Certifying the spin gap of a C₁₂H₁₀ anion with two hexagons in the Hubbard model

The neutral parent is C₁₂H₁₀, with the SMILES C=C1C=CC=C2C(=C)C=CC=C12. Its 12 carbons, numbered in that order, have one π orbital each, and the 13 bonds are 1–2–…–8, 9–10–11–12, 2–12, 6–12 and 7–9. The Hamiltonian is H = −t Σ hᵢⱼ + U Σ nᵢ↑nᵢ↓, where hᵢⱼ = Σσ (c†ᵢσ cⱼσ + h.c.) hops along a bond. Here t = 1 and U = 6, so energies are in units of t.

For 13 π electrons in this finite lattice model, E(S) is the lowest energy with total spin S. Which spin lies lowest, and by how much?

Bounds are rounded outwards (lower ones down, upper ones up). Gaps and ratios come from the rounded numbers.

The Hückel levels are ±2.390, ±1.772, ±1.456, ±1 (twice) and ±0.162, so 13 free electrons leave an open shell, with one in the orbital at 0.162. Atom by atom, the frontier orbital is (0.51, −0.08, −0.31, 0.13, 0.29, −0.18, −0.08, 0.51, −0.31, 0.13, 0.29, −0.18) at 0.162. The table has the first four of the six possible spins.

S | multiplets | free electrons | E(S) ≤ (Lanczos vector)
1/2 | 339,768 | −15.40 | −0.862
3/2 | 283,140 | −14.24 | −0.560
5/2 | 94,380 | −12.24 | 0.268
7/2 | 13,728 | −9.78 | 1.229

The trial states suggest Δ = E(3/2) − E(1/2) ≈ 0.302, but a positive lower bound on Δ needs a lower bound on E(3/2) above −0.862. We minimize ⟨H⟩ over moments for which ⟨A†B⟩ is a positive semidefinite matrix, and verify the dual solution in interval arithmetic. The sector enters as ⟨A†Z⟩ = 0 for Z = Σnᵢ − 13 and the total Sᶻ − S and S⁺, which annihilate a multiplet's top state. Moments are averaged over the symmetry (1↔8, 2↔7, 3↔9, 4↔10, 5↔11, 6↔12). Rung 0 draws A and B from 1, cᵢσ, nᵢ, nᵢ↑nᵢ↓, cᵢ↑cᵢ↓ and the spins Sᵢ, and each later rung adds a family, all together with adjoints, spin-rotated images and i ↔ j.

rung | added | moments | seconds | E(1/2) ≥ | E(3/2) ≥ | Δ ≥ | Δ ≤
0 | – | 468 and 468 | 0.8 | −9.399 | −8.237 | −7.375 | 8.839
1 | nᵢ↓cᵢ↑ on the 12 atoms | 672 and 672 | 1 | −2.594 | −2.274 | −1.412 | 2.034
2 | Sᶻᵢcⱼ↑ + S⁻ᵢcⱼ↓ on the 13 bonds | 1525 and 1525 | 6.9 | −1.816 | −1.466 | −0.604 | 1.256
3 | Sᶻᵢ(nⱼ↓ − ½)cⱼ↑ + S⁻ᵢ(nⱼ↑ − ½)cⱼ↓ on the 13 bonds | 2831 and 2831 | 28 | −1.654 | −1.281 | −0.419 | 1.094
4 | c†ᵢσ cⱼσ′ and cᵢσ cⱼσ′ on the 13 bonds | 4042 and 4042 | 91 | −1.572 | −1.211 | −0.349 | 1.012

No rung proves Δ > 0: the last leaves 0.651 between the bounds on E(3/2), which is 2.2 times the expected gap. The differences of each rung's two lower bounds, 0.320, 0.350, 0.373 and 0.361 from rung 1 on, are only estimates. At rung 2, a rotation-invariant mixture with only ⟨S²⟩ ≥ 15/4 has 773 moments and gives E(3/2) ≥ −1.861, a loss of 0.395. Keeping Sᶻ = 3/2 but dropping the condition on S⁺ gives −1.466, with no loss at these digits.

Some uncertified moments at rung 4, beside the symmetry-averaged trial states', are:

moment | S = 1/2, optimum | S = 1/2, trial | S = 3/2, optimum | S = 3/2, trial
⟨Sᶻ₁⟩ | 0.156 | 0.206 | 0.376 | 0.397
⟨Sᶻ₂⟩ | −0.017 | −0.076 | 0.002 | −0.108
⟨Sᶻ₃⟩ | 0.053 | 0.104 | 0.134 | 0.273
⟨Sᶻ₄⟩ | 0.002 | −0.049 | 0.049 | −0.072
⟨Sᶻ₅⟩ | 0.038 | 0.058 | 0.118 | 0.133
⟨Sᶻ₆⟩ | 0.019 | 0.007 | 0.072 | 0.127
⟨h₁₂⟩ | 0.855 | 0.910 | 0.650 | 0.703
⟨h₂₃⟩ | 0.824 | 0.698 | 0.852 | 0.718
⟨h₂,₁₂⟩ | 0.754 | 0.638 | 0.825 | 0.895
⟨h₃₄⟩ | 0.940 | 0.953 | 0.864 | 0.726
⟨h₄₅⟩ | 0.909 | 0.812 | 0.889 | 0.994
⟨h₅₆⟩ | 0.874 | 0.908 | 0.805 | 0.608
⟨h₆,₁₂⟩ | 0.794 | 0.774 | 0.749 | 0.690
electrons per orbital at −1.000 | 1.724 | 1.671 | 1.661 | 1.689
electrons per orbital at −0.162 | 1.366 | 1.507 | 1.103 | 1.009
electrons per orbital at 0.162 | 1.040 | 1.073 | 1.047 | 1.028
electrons per orbital at 1.000 | 0.504 | 0.463 | 0.653 | 0.722
electrons per orbital at 1.456 | 0.334 | 0.356 | 0.367 | 0.359

For other values of U the first rungs give these lower bounds on Δ.

U | E(1/2) ≤ | E(3/2) ≤ | difference | rung 1 | rung 2
1 | −12.102 | −11.184 | 0.918 | 0.638 | 0.762
2 | −9.204 | −8.478 | 0.726 | 0.039 | 0.363
4 | −4.490 | −4.035 | 0.455 | −0.895 | −0.258
8 | 2.136 | 2.356 | 0.220 | −1.666 | −0.764
16 | 11.832 | 11.933 | 0.101 | −1.914 | −0.903